Random springs in a harmonic ruby lattice: the zero-point energy

Atoms of mass 1 on the infinite ruby lattice (the 3.4.6.4 tiling) have one displacement x each. A site has 2 hexagon bonds and 2 triangle bonds. A bond costs ½K(x_i − x_j)², with K = 1 (hexagon) and 1 (triangle). Independently, with probability 1/3, each bond has its stiffness multiplied by 1/9.
Bound the quantum ground-state energy per atom, e, with ħ = 1.

Bounds and ranges, including those in percent, are rounded outwards (lower ends down, upper ends up). Gaps and other percentages come from the printed bounds.

Let ξ = 1 or 1/9 be the factor on a bond's stiffness, so that ξ_k = ⟨ξᵏ⟩ = 19/27, 163/243, 1459/2187, 13123/19683, 118099/177147. With D the force-constant matrix in mass-weighted coordinates, e = ½ tr √D per atom. This is 0.95517 to 0.95521 if every ξ = 1, and 0.31839 to 0.31841 if every ξ = 1/9. It is jointly concave in the ξ's and, as a trace norm, jointly convex in their square roots. By Jensen's inequality, the uniform crystal with ξ = 19/27 gives e ≤ 0.8013, and that with ξ = 49/81 = ⟨√ξ⟩² gives e ≥ 0.7429. The latter is also the energy of two pure domains, up to rounding.

At most μ₀ = 1 mode per atom can have ω > 0. The moments μ_k = tr Dᵏ per atom are sums over closed walks on the springs. Staying on one has the weight K(1/m_i + 1/m_j), and stepping to another at the same atom ±K/m. Using one bond j times brings a factor ξ_j:
μ₁ = 4ξ₁ = 76/27
μ₂ = 8ξ₂ + 12ξ₁² = 916/81
μ₃ = 16ξ₃ + 72ξ₁ξ₂ + 22ξ₁³ = 1029946/19683
μ₄ = 32ξ₄ + 192ξ₁ξ₃ + 108ξ₂² + 296ξ₁²ξ₂ + 12ξ₁⁴ ≈ 261.3304
μ₅ = 64ξ₅ + 480ξ₁ξ₄ + 600ξ₂ξ₃ + 1040ξ₁²ξ₃ + 1150ξ₁ξ₂² + 560ξ₁³ξ₂ − 30ξ₁⁵ ≈ 1369.787

Now 2e sums ω over the modes, and μ_k sums ω²ᵏ. By Hölder's inequality, e ≤ ½√(μ₀μ₁) ≤ 0.8389 and e ≥ ½√(μ₁³/μ₂) ≥ 0.7021. Polynomials that are nonnegative for ω ≥ 0 and have no odd power beyond ω, summed over the modes, do better:
(ω − 1)²(ω − 2)²(ω² + 6ω + 11) = ω⁶ − 12ω⁴ + 75ω² − 108ω + 44 ≥ 0, so 216e ≤ 44μ₀ + 75μ₁ − 12μ₂ + μ₃, or e ≤ 0.7951.
ω(ω − 1.5)²(ω − 2.5)²(316ω³ + 2528ω² + 7201ω + 7680) = 316ω⁸ − 5597ω⁶ + 36387.25ω⁴ − 129135.9375ω² + 108000ω ≥ 0, so 216000e ≥ 129135.9375μ₁ − 36387.25μ₂ + 5597μ₃ − 316μ₄, or e ≥ 0.7513.

Such polynomials with n double roots need the moments up to μ_2n, and the best roots are Gauss nodes. The moments are exact, from an expansion in the fluctuations of ξ with the listed number of terms.
n | μ_2n/μ_(2n−1) | terms | e ≥ | e ≤ | gap/upper bound | seconds from n − 1 to n
2 | 4.99 | 103 | 0.755 | 0.791 | 4.6% | 0.002
3 | 5.42 | 723 | 0.7689 | 0.7837 | 1.9% | 0.004
4 | 5.66 | 4760 | 0.7741 | 0.7816 | 0.96% | 0.02
5 | 5.82 | 30279 | 0.7765 | 0.7808 | 0.55% | 0.2
6 | 5.93 | 188952 | 0.77775 | 0.78033 | 0.33% | 0.9
7 | 6.01 | 1163155 | 0.77840 | 0.78012 | 0.22% | 7
In all, 0.77840 ≤ e ≤ 0.78012.

The random mixture lies 4.7% to 5.1% above two pure domains. At other probabilities, with n = 6:
probability | μ₁ | μ₂ | e ≥ | e ≤ | excess over domains
0.1 | 164/45 | 17.171 | 0.90446 | 0.90616 | 1.4% to 1.7%
0.25 | 28/9 | 1076/81 | 0.82492 | 0.82713 | 3.6% to 4.0%
0.5 | 20/9 | 628/81 | 0.6763 | 0.6799 | 6.2% to 6.8%
0.75 | 4/3 | 92/27 | 0.5057 | 0.5105 | 5.8% to 6.9%
0.9 | 0.8 | 308/225 | 0.3936 | 0.3983 | 3.0% to 4.3%